Shooting with a truncated series for a quadratic-plus-quartic potential in three dimensions

(a) A particle in three dimensions has H = −∇² + V with V = r⁴/5 + 2r² (ħ²/2m = 1). E₀ is its lowest energy. Enclose E₀ with a few terms of a Taylor series.
(b) E₀ is its lowest energy with angular momentum ℓ = 2. The rest is as in (a).
(c) E₀ is its lowest energy with angular momentum ℓ = 3. The rest is as in (a).

Bounds are rounded outwards (lower ones down, upper ones up). Gaps and percentages come from the rounded numbers as printed.

(a) The ground state has no node, so work among radial states. Here ∇²ψ = ψ″ + 2ψ′/r, with weight r².

Solve (H − E)Pφ = 0 by a series P = Σcₙrⁿ with c₀ = 1, and cut it off, leaving (H − E)Pφ = Rφ. If P > 0 and R ≥ 0, Barta's inequality gives E₀ ≥ E. If R ≤ 0 up to a first zero of P, then Pφ cut off there is a trial state, and E₀ ≤ E.

With E = 9/2 and φ = e^(−r²/2), n(n + 1)cₙ = (2n − 11/2)cₙ₋₂ + cₙ₋₄ + (1/5)cₙ₋₆. So c₂ = (−3/2)/6 = −1/4 and c₄ = (−5/8 + 1)/20 = 3/160. Stopping there,
  P = 3r⁴/160 − r²/4 + 1 = (1/64)(r² − 8)² + r⁴/320 > 0
  R = 3r⁸/800 − r⁶/32 + 23r⁴/320 = (3/800)r⁴(r² − 25/6)² + 13r⁴/1920 ≥ 0
so E₀ ≥ 9/2 = 4.5.

With E = 14/3 and φ = e^(−3r²/4), n(n + 1)cₙ = (3n − 37/6)cₙ₋₂ − (1/4)cₙ₋₄ + (1/5)cₙ₋₆. So c₂ = (−1/6)/6 = −1/36 and c₄ = (−35/216 − 1/4)/20 = −89/4320. Stopping there,
  P(3) = 1 − 1/4 − 267/160 < 0
  −R = 89r⁸/21600 + 7r⁶/17280 + 191r⁴/5184 ≥ 0 up to r = 3
so E₀ ≤ 14/3 < 4.667.

So 4.500 ≤ E₀ ≤ 4.667, a gap of 3.7% of the zero-point energy. Numerically (uncertified) E₀ ≈ 4.5646. On the same scale the lower bound misses it by 1.4%, and the upper by 2.2%.

(b) Writing ψ = r²Yf(r), with Y a spherical harmonic, makes f a radial function in 7 dimensions, with ∇²f = f″ + 6f′/r and weight r⁶.

With E = 54/5 and φ = e^(−r²/2), n(n + 5)cₙ = (2n − 39/5)cₙ₋₂ + cₙ₋₄ + (1/5)cₙ₋₆. So c₂ = (−19/5)/14 = −19/70 and c₄ = (−19/350 + 1)/36 = 331/12600. Stopping there,
  P = 331r⁴/12600 − 19r²/70 + 1 = (331/12600)(r² − 1710/331)² + 1385/4634 > 0
  R = 331r⁸/63000 − 353r⁶/12600 + 817r⁴/21000 = (331/63000)r⁴(r² − 8/3)² + r⁶/189000 + r⁴/648 ≥ 0
so E₀ ≥ 54/5 = 10.8.

With E = 12 and φ = e^(−r²), n(n + 5)cₙ = (4n − 6)cₙ₋₂ − 2cₙ₋₄ + (1/5)cₙ₋₆. So c₂ = 2/14 = 1/7 and c₄ = (10/7 − 2)/36 = −1/63. Stopping there,
  P(5) = 1 + 25/7 − 625/63 < 0
  −R = r⁸/315 − 19r⁶/315 + 13r⁴/35 = (1/315)r⁴(r² − 19/2)² + 107r⁴/1260 ≥ 0 up to r = 5
so E₀ ≤ 12.

So 10.80 ≤ E₀ ≤ 12.00, a gap of 11% of the height above the bottom of the well. Numerically (uncertified) E₀ ≈ 11.145. On the same scale the lower bound misses it by 3.1%, and the upper by 7.7%.

(c) Writing ψ = r³Yf(r), with Y a spherical harmonic, makes f a radial function in 9 dimensions, with ∇²f = f″ + 8f′/r and weight r⁸.

With E = 14 and φ = e^(−r²), n(n + 7)cₙ = (4n − 4)cₙ₋₂ − 2cₙ₋₄ + (1/5)cₙ₋₆. So c₂ = 4/18 = 2/9 and c₄ = (8/3 − 2)/44 = 1/66. Stopping there,
  P = r⁴/66 + 2r²/9 + 1 > 0
  R = r⁸/330 + 7r⁶/495 + 29r⁴/495 ≥ 0
so E₀ ≥ 14.

With E = 16 and φ = e^(−r²), n(n + 7)cₙ = (4n − 6)cₙ₋₂ − 2cₙ₋₄ + (1/5)cₙ₋₆. So c₂ = 2/18 = 1/9 and c₄ = (10/9 − 2)/44 = −2/99. Stopping there,
  P(4) = 1 + 16/9 − 512/99 < 0
  −R = 2r⁸/495 − 31r⁶/495 + 191r⁴/495 = (2/495)r⁴(r² − 31/4)² + 63r⁴/440 ≥ 0 up to r = 4
so E₀ ≤ 16.

So 14.00 ≤ E₀ ≤ 16.00, a gap of 14% of the height above the bottom of the well. Numerically (uncertified) E₀ ≈ 14.616. On the same scale the lower bound misses it by 4.2%, and the upper by 9.5%.